⁵⁶Ca in the f7/2–p3/2–p1/2–f5/2 shell model with a surface delta force, spin 0

⁵⁶Ca is modelled as 16 neutrons outside an inert ⁴⁰Ca core, in the finite basis of the orbits 0f7/2, 1p3/2, 1p1/2 and 0f5/2 at ε = 0, 2.1, 4 and 6.5 MeV. They interact only through the surface delta force −4πA δ(Ω₁₂), with all radial integrals set to 1 and A = 0.5 MeV. Bound E, the lowest of the 28 levels with spin I = 0.

Bounds are rounded outwards (lower ones down, upper ones up). Gaps come from the printed numbers, and each set of other percentages is rounded to sum to 100%, counting any unlisted rest.

Some diagonal elements of the interaction V, in MeV:
p3/2–p3/2, J = 0, 2: −1.00, −0.20
p3/2–p1/2, J = 1, 2: 0, −0.40
p3/2–f5/2, J = 1…4: 0, −0.17, 0, −0.57
p1/2–p1/2, J = 0: −0.50
p1/2–f5/2, J = 2, 3: −0.60, 0
f5/2–f5/2, J = 0, 2, 4: −1.50, −0.34, −0.14
Between J = 0 pairs in f7/2, p3/2, p1/2, f5/2, V ≈ [−2.00, −1.41, −1.00, −1.73; −1.41, −1.00, −0.71, −1.22; −1.00, −0.71, −0.50, −0.87; −1.73, −1.22, −0.87, −1.50].

Average over all determinants of (f7/2)⁸ (p3/2)⁴ (p1/2)² (f5/2)². Pair counts times means of the unrounded V are 28·(−0.2857) for f7/2–f7/2, 32·(−0.2500) for f7/2–p3/2, 16·(−0.2500) for f7/2–p1/2, 16·(−0.2500) for f7/2–f5/2, 6·(−0.3333) for p3/2–p3/2, 8·(−0.2500) for p3/2–p1/2, 8·(−0.2500) for p3/2–f5/2, 1·(−0.5000) for p1/2–p1/2, 4·(−0.2500) for p1/2–f5/2 and 1·(−0.3000) for f5/2–f5/2. With Σε = 29.4, this centroid, taken without regard to spin, is −2.40.

H is the sum over 120 pairs of V + (ε₁ + ε₂)/15, whose lowest eigenvalues are at least −4.657 (J = 0), −2.990 (J = 2), −1.630 (J = 4), −0.487 (J = 6), 0.037 (J = 2), 0.038 (J = 4) and 0.103 (J = 6). So E ≥ 120·(−4.657) ≥ −558.84. By Yang's bound one pair state holds at most 16·6/(2·20) = 12/5 pairs, so filling the multiplets gives E ≥ (12/5)·(−4.657) + 12·(−2.990) + (108/5)·(−1.630) + (156/5)·(−0.487) + 12·0.037 + (108/5)·0.038 + (96/5)·0.103 ≥ −94.22.

Minimizing ⟨H⟩ over two-body density matrices that obey necessary conditions gives a lower bound. Coupled to good angular momentum, the matrix has 94 entries, with ⟨I²⟩ = 0. D, Q and G require ⟨O†O⟩ ≥ 0 for O = aa, a†a† and a†a, and T1 and T2 require ⟨O†O + OO†⟩ ≥ 0 for a†a†a† and a†a†a, in blocks labelled by the rank of O. Where a row's optimum clearly violates a block not yet imposed, one is named.
conditions | blocks, largest size | E ≥ | gap | violated eigenvalue | time
D | 7, 8 | −321.543 | 14040% | G(1): −13 | 30 ms
DQ | 14, 8 | −11.607 | 308% | G(1): −0.53 | 50 ms
DG | 15, 13 | −5.778 | 50% | Q(0): −0.32 | 0.1 s
DQG | 22, 13 | −4.737 | 3.5% | T2(5/2): −0.0046 | 0.2 s
+T1 | 31, 28 | −4.737 | 3.5% | T2(5/2): −0.0046 | 0.5 s
+T2 | 41, 89 | −4.669 | 0.53% | – | 4 s
From above, seniority 0 (9 states, 8 ms) gives −4.582 and diagonalization (565 states, 0.1 s) gives −4.657. So −4.669 ≤ E ≤ −4.657 MeV, with the lower bound from the +T2 row, whose own certificate isn't printed. Gaps to that upper bound are shares of 2.257 MeV, the trial state's gain below the centroid.

In the trial state, the DQG certificate's squares make up its gap of 0.080 MeV (G 51%, Q 49%). Of its 8 G blocks, these matter most. Listed, from unrounded values, are the lowest eigenvalue at the DQ optimum, the MeV lost if the block is dropped, its squares' value in the trial state, and the main transitions in its leading square (where that is well determined).
block | eigenvalue | loss | value | transitions
(1) | −0.53 | 0.70 | 0.01 | –
(3) | −0.47 | 0.54 | 0.02 | 32% p1/2→f7/2, 15% p3/2→p3/2, 14% f7/2→f7/2
(2) | −0.47 | 0.058 | 0.01 | 38% f5/2→f7/2, 21% f5/2→p3/2, 17% f5/2→p1/2
(4) | −0.29 | 0.033 | 0.003 | 52% f5/2→f7/2, 39% f5/2→p3/2, 5% p1/2→f7/2
(5) | −0.47 | 0.013 | 0.01 | 48% p3/2→f7/2, 24% f7/2→f7/2, 24% f7/2→p3/2

The orbits' occupations (uncertified), and the number of pairs in the fullest J = 0 state:
optimum | f7/2 | p3/2 | p1/2 | f5/2 | pairs
DQ | 7.12 | 3.58 | 1.53 | 3.77 | 4.77
DQG | 7.91 | 3.91 | 1.89 | 2.29 | 1.46
+T1 | 7.91 | 3.91 | 1.89 | 2.29 | 1.46
+T2 | 7.91 | 3.91 | 1.89 | 2.28 | 1.46
seniority 0 | 7.91 | 3.91 | 1.89 | 2.28 | 1.48
diagonalization | 7.91 | 3.92 | 1.89 | 2.28 | 1.46

The lowest level of each of these spins, with the same H, has these two lower bounds and upper bound:
I | DQG | +T2 | E ≤
0 | −4.74 | −4.67 | −4.65
2 | −4.43 | −4.23 | −3.19
4 | −3.53 | −2.95 | −2.76
6 | −1.26 | −0.16 | 1.75
8 | 2.65 | 3.86 | 3.99
10 | 8.70 | 10.22 | 10.24
Above the I = 0 level, I = 2 lies at 0.42 to 1.48, I = 4 lies at 1.70 to 1.91 and I = 6 lies at 4.49 to 6.42 MeV, and I = 8 and 10 lie above it too.